SU(4) electrons at fillings 2/5, 4/5 and 7/3 of a Landau level that is 90% n = 1 and 10% n = 0, near a stronger dielectric

Electrons with four degenerate flavours on the infinite plane are confined to a Landau level that is 90% n = 1 and 10% n = 0, with ν particles per flux quantum. Lengths are in magnetic lengths ℓ, and energies in e²/ℓ. A half-space with 9 times the host's permittivity begins at distance 0.3, which gives each unit charge an image −0.8. The pair potential is v(r) = 1/r − 0.8/√(r² + 0.36), with transform v̂(k) = 2π(1 − 0.8 exp(−0.6k))/k. The level's form factor is F = 1 − (9/20)x, with x = k². We bound ε, the least interaction energy per particle less the uniform mean field, over all flavour states, in this projected model.

Bounds are rounded outwards: lower ones and their terms down, and upper ones (the trial states' energies) up. Gaps and percentages come from the printed numbers.

The guiding centres Rⱼ have a structure factor s = ⟨|Σⱼ exp(ik·Rⱼ)|²⟩/N ≥ 0, averaged over angles and without the mean density's peak. Write x = k² and [f] = ∫s f exp(−x/2) dx. A particle has on average aₘ = 2ν − 2(−1)ᵐ + [Lₘ] ≥ 0 partners of relative angular momentum m, with Laguerre's Lₘ(x). Swapping a pair's flavours gives −(−1)ᵐ, so the SU(4) generators' structure factor, also nonnegative, has moments [Lₘ]′ = 15/2 − (5/4)aₘ for even m and −15/2 + (3/4)aₘ for odd m. Pairs of holes can't be negative in number either, so aₘ ≥ 20 − 40/ν for odd m and 12 − 24/ν for even m. With U = (1 − (9/20)x)² v̂/(4π), ε = ε₀ + [U]/2, where ε₀ = −½∫U exp(−x/2) dx = −0.20897, rounded down. Since s ≥ 0, any W ≤ U has [W] ≤ [U], and any Y ≥ 0 has [Y] ≥ 0. A certificate is a W whose moment the constraints bound from below. Interval arithmetic proves each inequality for all x > 0.

ν = 2/5.
W = 0.052L₀ + 0.001L₁ + 0.059L₂ + 0.004L₃ = 0.116 − 0.131x + 0.071x²/2 − 0.004x³/6 ≤ U

x | 0.5 | 1 | 2 | 3.1 | 4 | 7 | 12.9
U | 0.2024 | 0.0848 | 0.0023 | 0.0320 | 0.1214 | 0.7307 | 2.916
W | 0.0593 | 0.0198 | −0.0093 | 0.0312 | 0.1173 | 0.7098 | 2.903

So [W] = 0.212 − 0.232ν + 0.052a₀ + 0.001a₁ + 0.059a₂ + 0.004a₃, and ε ≥ −0.20897 + 0.05960 = −0.14937.

ν = 4/5.
W = 0.048175L₀ + 0.0526L₂ + 0.0023L₃ = 0.103075 − 0.1121x + 0.0595x²/2 − 0.0023x³/6 ≤ U
Y = 0.0001L₀ ≥ 0

x | 0.5 | 1 | 2 | 2.7 | 4 | 7 | 10 | 15
U | 0.2024 | 0.0848 | 0.0023 | 0.0099 | 0.1214 | 0.7307 | 1.705 | 3.934
W | 0.0544 | 0.0203 | −0.0052 | 0.0097 | 0.1061 | 0.6446 | 1.574 | 3.822
Y | 0.0001 | 0.0001 | 0.0001 | 0.0001 | 0.0001 | 0.0001 | 0.0001 | 0.0001

So [W] − [Y]′ = 0.1962 − 0.20615ν + 0.0483a₀ + 0.0526a₂ + 0.0023a₃, and ε ≥ −0.20897 + 0.01564 = −0.19333.

ν = 7/3. No short certificate was found that gains much.

Upper bounds come from Hartree–Fock states with full flavours and one partly filled. Uniform occupation f of a flavour gives its particles fε₀. One crystal that converged poorly is left out.

State | ν = 2/5 | ν = 4/5 | ν = 7/3
uniform occupation | −0.0835 | −0.1671 | −0.1890
stripes | −0.1247 (period 4.5) | −0.1786 (period 5) | −0.1954 (period 4.6)
triangular Wigner crystal | −0.1286 | −0.1816 (of holes) | −0.1964
triangular crystal of 2-particle bubbles | −0.1256 | −0.1749 (of holes) | −0.1951
triangular crystal of 3-particle bubbles | −0.1151 | – | –

Optimized lower bounds follow, first from the pair constraints up to a given m, and last with one group of them left out.

Constraints | ν = 2/5 | ν = 4/5 | ν = 7/3 | Time
s ≥ 0 alone | −0.2090 | −0.2090 | −0.2090 | –
m ≤ 1 | −0.2090 | −0.2090 | −0.2090 | 0.07 s
m ≤ 3 | −0.1488 | −0.1928 | −0.2090 | 0.07 s
m ≤ 5 | −0.1488 | −0.1910 | −0.2090 | 0.08 s
m ≤ 7 | −0.1486 | −0.1910 | −0.2090 | 0.09 s
m ≤ 11 | −0.1485 | −0.1909 | −0.2090 | 0.2 s
m ≤ 15 | −0.1485 | −0.1909 | −0.2090 | 0.2 s
m ≤ 19 | −0.1485 | −0.1909 | −0.2090 | 0.3 s
m ≤ 19 without aₘ ≥ 0 | −0.2090 | −0.2090 | −0.2090 | –
m ≤ 19 without the flavour channel | −0.1485 | −0.1909 | −0.2090 | –
m ≤ 19 without hole pairs | – | – | −0.2090 | –

With gaps relative to the best trial energy:
At ν = 2/5, −0.1485 ≤ ε ≤ −0.1286 (15%); at maximal polarization, the pair constraints of the one partly filled flavour give ε ≥ −0.1446.
At ν = 4/5, −0.1909 ≤ ε ≤ −0.1816 (5.1%); at maximal polarization, the pair constraints of the one partly filled flavour give ε ≥ −0.1831.
At ν = 7/3, −0.2090 ≤ ε ≤ −0.1964 (6.4%); at maximal polarization, the pair constraints of the one partly filled flavour give ε ≥ −0.1988.

The first amplitudes at the relaxations' optima are uncertified, and 0 means under 0.0005. They're left out for ν = 7/3.

m | 0 | 1 | 2 | 3 | 4 | 5 | 6 | 7
pseudopotential Vₘ | 0.224 | 0.123 | 0.151 | 0.0753 | 0.0577 | 0.0492 | 0.0439 | 0.0400
ν = 2/5: aₘ with pair constraints | 0 | 0.01 | 0 | 0 | 5.90 | 0 | 0 | 0
in the best trial state | 0 | 0.59 | 0 | 2.01 | 0 | 2.12 | 0 | 1.28
ν = 4/5: aₘ with pair constraints | 0 | 2.89 | 0 | 1.28 | 4.47 | 0 | 0 | 5.17
in the best trial state | 0 | 3.00 | 0 | 3.04 | 0 | 3.18 | 0 | 3.35